Quantum bond vibrations in a C₃₀H₁₈ skeleton with seven six-membered rings

In a Su–Schrieffer–Heeger model without Coulomb terms, 30 π electrons in all, each of spin ½, move on 30 carbon atoms, bonded along 1–2–3–4–5–6–1, 4–10–11–12–13–14–9–10, 5–7–8–9, 7–30–29–28–27–8, 12–18–17–16–15–13, 15–22–23–24–25–26–21–22, 16–19–20–21. The one-electron matrix h has −t on each of the 36 bonds, and each t is the coordinate of its own untruncated oscillator, with the potential (t − 1)²/κ and the quantum ω. In units of an unstrained bond's hopping, κ = 0.4 and ω = 0.1. Enclose the ground energy E, counted from the free oscillators' zero-point energy.

Bounds are rounded outwards (lower ones down, upper ones up), and both terms of a bond's energy are rounded so as to lower it. The tables' gaps come from the printed numbers.

At t = 1, det(x + h) = x³⁰ − 36x²⁸ + 576x²⁶ − 5425x²⁴ + 33585x²² − 144536x²⁰ + 445939x¹⁸ − 1002485x¹⁶ + 1651856x¹⁴ − 1989840x¹² + 1732727x¹⁰ − 1067416x⁸ + 448582x⁶ − 120902x⁴ + 18600x² − 1225. The occupied Hückel levels are −2.589, −2.436, −2.101, −1.971, −1.799, −1.517, −1.440, −1.314, −1.226, −1.214, −0.951, −0.812, −0.757, −0.610, −0.489, which give −42.452. A Lewis structure that doubles 1–6, 2–3, 4–5, 7–30, 8–27, 9–14, 10–11, 12–18, 13–15, 16–17, 19–20, 21–26, 22–23, 24–25, 28–29, at t = 1.4, gives E ≤ −15·2.4 = −36.

At any geometry the electrons' energy is at least −tr|X|, with X = h − μ, and tr|X| ≤ tr(A + XA⁻¹X)/2 for every matrix A > 0. That is quadratic in the t's, so H lies above a set of softened harmonic oscillators. For μ = 0 and a diagonal A, each atom adds −A/2. A bond gains −ct², with c the mean of 1/A on its two atoms, and its ground energy is −c/(1 − κc) + (ω/2)(√(1 − κc) − 1).
A = 2, as in McClelland's bound, gives E ≥ −30·1 − 36(0.625 + 0.0053) = −52.6908. Better, take A = 1.8 on the 18 atoms with two bonds and 2.2 on the twelve atoms with three bonds:
eleven bonds of type 2–2: c = 5/9, 1 − κc = 7/9, energy −0.7143 − 0.006
14 bonds of type 2–3: c = 50/99, 1 − κc = 79/99, energy −0.633 − 0.0054
eleven bonds of type 3–3: c = 5/11, 1 − κc = 9/11, energy −0.5556 − 0.0048
So E ≥ −(18·1.8 + 12·2.2)/2 − 11·0.7203 − 14·0.6384 − 11·0.5604 = −52.4253.

From above, relaxing the bonds to t = 1 + κp, with p the bond order, moves the levels to −3.16, −2.98, −2.60, −2.47, −2.23, −1.88, −1.79, −1.63, −1.51, −1.50, −1.19, −1.04, −0.96, −0.78, −0.64, at an elastic cost of 5.140. From the unrounded levels, that determinant gives E ≤ −47.580, and mixing in states with one phonon and one electron–hole pair gives E ≤ −47.653 (70 ms). The unrounded levels' HOMO–LUMO gap goes from 0.979 to 1.286. The tables give upper minus lower bound relative to the upper bound's gain over Hückel, here 5.201. The choice A = |X|, with μ at the Fermi level, makes the inequality exact at one geometry. At the relaxed one its diagonal is 1.68, 1.68, 1.64, 1.93, 1.93, 1.64, 1.93, 1.93, 1.93, 1.93, 1.56, 1.96, 1.94, 1.57, 1.88, 1.95, 1.63, 1.62, 1.63, 1.62, 1.96, 1.94, 1.63, 1.68, 1.68, 1.62, 1.64, 1.68, 1.68, 1.64. The first two rows are worked above, and each later bound is a separate certificate with a full matrix A.
A | E ≥ | gap
a number | −52.6908 | 97%
by number of bonds | −52.4253 | 92%
|X| with every t ≈ 1.24 | −47.895 | 4.7%
|X| at the relaxed geometry | −47.854 | 3.9%
optimized (10 ms) | −47.852 | 3.8%

At the relaxed geometry the comparison potential touches the true one and is convex, so for classical nuclei that geometry is the global minimum (to 10⁻⁶ in energy). The optimized A leaves frequencies of 0.79 to 0.91 times ω. Against the determinant it loses 0.272, 0.62% of that in the potential's minimum and 99.38% in zero-point energy, while the phonon admixture gains 0.073. Uncertified:
bonds | Hückel p | relaxed t | mean t in the lower bound
1–2, 28–29 | 0.64 | 1.25 | 1.25
1–6, 2–3, 27–28, 29–30 | 0.69 | 1.28 | 1.28
3–4, 5–6, 7–30, 8–27 | 0.61 | 1.24 | 1.24
4–5, 7–8 | 0.56 | 1.23 | 1.23
4–10, 5–7, 8–9 | 0.42 | 1.16 | 1.16
9–10 | 0.52 | 1.21 | 1.21
9–14 | 0.64 | 1.26 | 1.26
10–11 | 0.65 | 1.26 | 1.26
11–12 | 0.59 | 1.24 | 1.24
12–13 | 0.51 | 1.21 | 1.21
12–18, 16–17, 16–19, 20–21 | 0.52 | 1.20 | 1.20
13–14 | 0.60 | 1.24 | 1.24
13–15 | 0.48 | 1.19 | 1.19
15–16 | 0.58 | 1.24 | 1.24
15–22 | 0.49 | 1.19 | 1.19
17–18, 19–20 | 0.76 | 1.31 | 1.31
21–22 | 0.53 | 1.22 | 1.22
21–26 | 0.57 | 1.23 | 1.23
22–23 | 0.58 | 1.23 | 1.23
23–24, 25–26 | 0.71 | 1.29 | 1.29
24–25 | 0.62 | 1.24 | 1.24

one change | range of relaxed t | E ≥, relaxed A | E ≥, optimized A | E ≤ | gap
ω = 0.03 | as above | −47.663 | −47.663 | −47.603 | 1.2%
ω = 0.3 | as above | −48.399 | −48.384 | −47.777 | 11%
ω = 0.5 | as above | −48.944 | −48.904 | −47.881 | 19%
ω = 1 | as above | −50.306 | −50.160 | −48.084 | 37%
κ = 0.1 | 1.04 to 1.08 | −43.808 | −43.808 | −43.753 | 4.2%
κ = 0.2 | 1.08 to 1.15 | −45.160 | −45.160 | −45.054 | 4.1%
κ = 0.3 | 1.12 to 1.23 | −46.509 | −46.507 | −46.354 | 3.9%
κ = 1.2 | 1.42 to 1.98 | −58.560 | −58.552 | −58.058 | 3.2%
κ = 1.5 | 1.50 to 2.25 | −62.566 | −62.556 | −61.972 | 3.0%